Delsarte–Yudin bounds for 26 particles on the sphere S⁴ with the double-Gaussian potential exp(−1.5r²) − 0.5 exp(−4.5r²)

N = 26 classical particles lie on the unit sphere in ℝ⁵, and r is the chord between two. The energy E sums exp(−1.5r²) − 0.5 exp(−4.5r²) over all 325 pairs, and E₀ is its minimum. Particles may coincide.

Bounds are rounded outwards (lower ones down, upper ones up). Gaps and the slack on the trial come from the printed bounds, and shares of the slack are rounded so that they add up.

Write exp(−1.5r²) − 0.5 exp(−4.5r²) as f(t), with t = x·y = 1 − r²/2. The zonal polynomials of S⁴ are P₁ = t, P₂ = (5t² − 1)/4, P₃ = (7t³ − 3t)/4, P₄ = (21t⁴ − 14t² + 1)/8, P₅ = (33t⁵ − 30t³ + 5t)/8, … By the addition theorem, each structure factor S_k = 1 + (1/13) Σ_pairs P_k(t) is a sum of squares. For h = Σ c_k P_k,
E = 338 c₀ − 13 h(1) + Σ_pairs (f − h) + 13 Σ_(k≥1) c_k S_k,
so E₀ ≥ 338 c₀ − 13 h(1) if h ≤ f and c₁, c₂, … ≥ 0. Numerically f = 0.103 + 0.240 P₁ + 0.225 P₂ + 0.103 P₃ − 0.00264 P₄ − 0.0468 P₅ − 0.0485 P₆ + … The negative P₄ term rules out h = f.

Linear programs find h, and interval arithmetic proves h ≤ f. The dual optimum (uncertified) gives a particle w partners at each contact point t, and its first negative S_k shows the least degree worth trying next.
degree | t (w) with w ≥ 0.01 | f(t) | lower bound | next S_k ≤ −0.002 (k ≤ 20) | seconds
1 | −0.04 (25) | 0.044 | 14.33 | S₂ = −5.2 | 0.07
2 | −1 (3.8), 0.133 (21.2) | 0.002, 0.074 | 20.51 | S₃ = −4.9 | 0.06
3 | −0.757 (5), 0.087 (18.8), 1 (1.2) | 0.005, 0.064, 0.5 | 23.722 | – | 0.04

The best of 300 descents puts the particles on 17 sites, to within r = 0.02: 9 sites holding 2 and 8 sites holding 1. Between sites t runs from −0.844 to 0.376. Its S_k start 0.0059, 0.011, 0.082, 1.9, 3.3, 1.6. Its verified energy gives 23.722 ≤ E₀ ≤ 24.311. Random positions average 33.615, so the correlation energy (the amount that the upper bound saves) is 9.304. Relative to the correlation energy, the gap is 107% at degree 1, 41% at 2 and 6.3% at 3.

A short certificate is exactly
h = 0.08938 + 0.1963 P₁ + 0.1602 P₂ + 0.0541 P₃,
with h ≤ f proved on 12 subintervals. It has h(1) = 0.49998 against f(1) = 0.5, so E₀ ≥ 23.710. Its slack on the trial is 0.601. From unrounded values, the S_k supply 15.9% of that, including S₁ (2.5%), S₂ (3.7%) and S₃ (9.7%). The table shares out the rest, assigning the trial's pairs to the nearest local minimum of f − h.
t | P₁, P₂, P₃ | f | h | pairs | share of slack
−0.758 | −0.758, 0.468, −0.194 | 0.00512 | 0.00511 | 100 | 15.9%
0.087 | 0.087, −0.241, −0.064 | 0.06450 | 0.06446 | 216 | 68.2%
1 | 1, 1, 1 | 0.50000 | 0.49998 | 9 | under 0.1%

The same h gives E₀ ≥ 0.04469N² − 0.24999N for every N.
N | lower | trial's sites × occupancy | upper
24 | 19.741 | 8×2 + 8×1 | 20.343
25 | 21.681 | 8×2 + 9×1 | 22.206
26 | 23.710 | 9×2 + 8×1 | 24.311
27 | 25.829 | 11×2 + 5×1 | 26.474
28 | 28.037 | 1×3 + 10×2 + 5×1 | 28.734

Must particles come close? If all pairs have r ≥ r₀, h ≤ f is only needed there, and degree 20 gives E ≥ 23.891 for r₀ = 0.1, E ≥ 24.299 for r₀ = 0.2 and E ≥ 24.770 for r₀ = 0.3. The last exceeds the upper bound, so every ground state has a pair with r < 0.3.